An image state outside a dielectric in a pressing field and a parallel magnetic field

The image charge is 0.5, and its plane lies β = 3 behind the wall, so v = 0.125/(z + 3). In atomic units H = −½ d²/dz² + V on the continuum z > 0, with a hard wall at 0 and V = −v + 0.001z + 0.000002z², for B = 0.002 and an orbit centred on the wall. Enclose E, the third level.

Bounds are rounded outwards (lower ones down, upper ones up), and coefficients so as to lower each tangent and raise the parabola. Gaps and percentages come from the printed numbers.

Near 0, v ≈ 1/24 − (1/72)z, and far out v ≈ 0.125/z − 0.375/z². Since V ≥ −0.125/z, the Coulomb level with two nodes, n = 3, gives E ≥ −0.125²/(2·3²) = −1/1152. V is convex in 1/z, so it lies above its tangent at z = 19, 0.03939 − 0.4817/z. Hence E ≥ 0.03939 − 0.4817²/(2·3²) ≥ 0.02649. V is concave in z², so it lies below the parabola 0.00883 + 0.00002135z² that touches at z = 29. Its frequency is ω = √0.0000427, so E ≤ 0.00883 + 5.5ω ≤ 0.04477.

Some values, each from the unrounded v:
z | z·v | V | tangent | parabola
0.8 | 0.0263 | −0.0321 | −0.563 | 0.00884
3 | 0.0625 | −0.0178 | −0.121 | 0.00902
7 | 0.0875 | −0.00540 | −0.0294 | 0.00988
10 | 0.0962 | 5.85e-4 | −0.00878 | 0.0110
20 | 0.109 | 0.0154 | 0.0153 | 0.0174
30 | 0.114 | 0.0280 | 0.0233 | 0.0280
40 | 0.116 | 0.0403 | 0.0273 | 0.0430
70 | 0.120 | 0.0781 | 0.0325 | 0.113
100 | 0.121 | 0.119 | 0.0346 | 0.222

Temple's E ≥ ⟨H⟩ − variance/(ρ − ⟨H⟩) needs a floor ρ under all but three levels. The tangent at z = 23, with n = 4, gives 0.04861 − 0.6755²/(2·4²) ≥ 0.03435, which is below E. Counting nodes in a staircase below V gives ρ = 0.0513.

Lehmann's and Ritz's bounds from z (1 + αz)exp(−αz), with a geometric sequence of α chosen afresh in each row. The moments (uncertified) are Ritz's, and the variance is that of the mixture with the highest Temple bound. Gaps are relative to the last ⟨v⟩.
functions | first α | ratio | ⟨z⟩ | ⟨v⟩ | variance | lower | upper | gap/⟨v⟩ | seconds, given the α
3 | 0.12 | 1.3 | 34.2 | 0.00523 | 1.2e-4 | 0.029 | 0.045 | 2.8 | 0.02
4 | 0.1 | 1.2 | 30.2 | 0.00586 | 7.6e-5 | 0.0339 | 0.0425 | 1.5 | 0.02
5 | 0.1 | 1.3 | 29.6 | 0.00547 | 2.8e-5 | 0.0385 | 0.0411 | 0.45 | 0.02
7 | 0.2 | 1.2 | 27.4 | 0.00572 | 4.0e-6 | 0.03991 | 0.04027 | 0.063 | 0.03
10 | 0.1 | 1.2 | 26.8 | 0.00576 | 5.6e-7 | 0.040071 | 0.040094 | 0.0040 | 0.05
14 | 0.09 | 1.2 | 26.8 | 0.00576 | 3.1e-8 | 0.0400868 | 0.0400885 | 3.0e-4 | 0.07
19 | 0.08 | 1.2 | 26.8 | 0.00576 | 2.6e-9 | 0.04008799 | 0.04008821 | 3.8e-5 | 0.05

So 0.04008799 ≤ E ≤ 0.04008821. Half of the variance comes from z < 32 with three functions, and from z < 35 with 19. Relative to ⟨v⟩, the earlier lower bounds fall short of the best upper one by 711% (Coulomb) and 236% (tangent).

Varying B:
B | tangent | parabola | lower | upper
0.0007 | 0.02585 | 0.04326 | 0.0385376 | 0.0385389
0.0014 | 0.02612 | 0.04391 | 0.0391984 | 0.0391997
0.002 | 0.02649 | 0.04477 | 0.0400879 | 0.0400883
0.0028 | 0.02711 | 0.04636 | 0.0416803 | 0.0416843
0.0056 | 0.03084 | 0.05455 | 0.049979 | 0.049995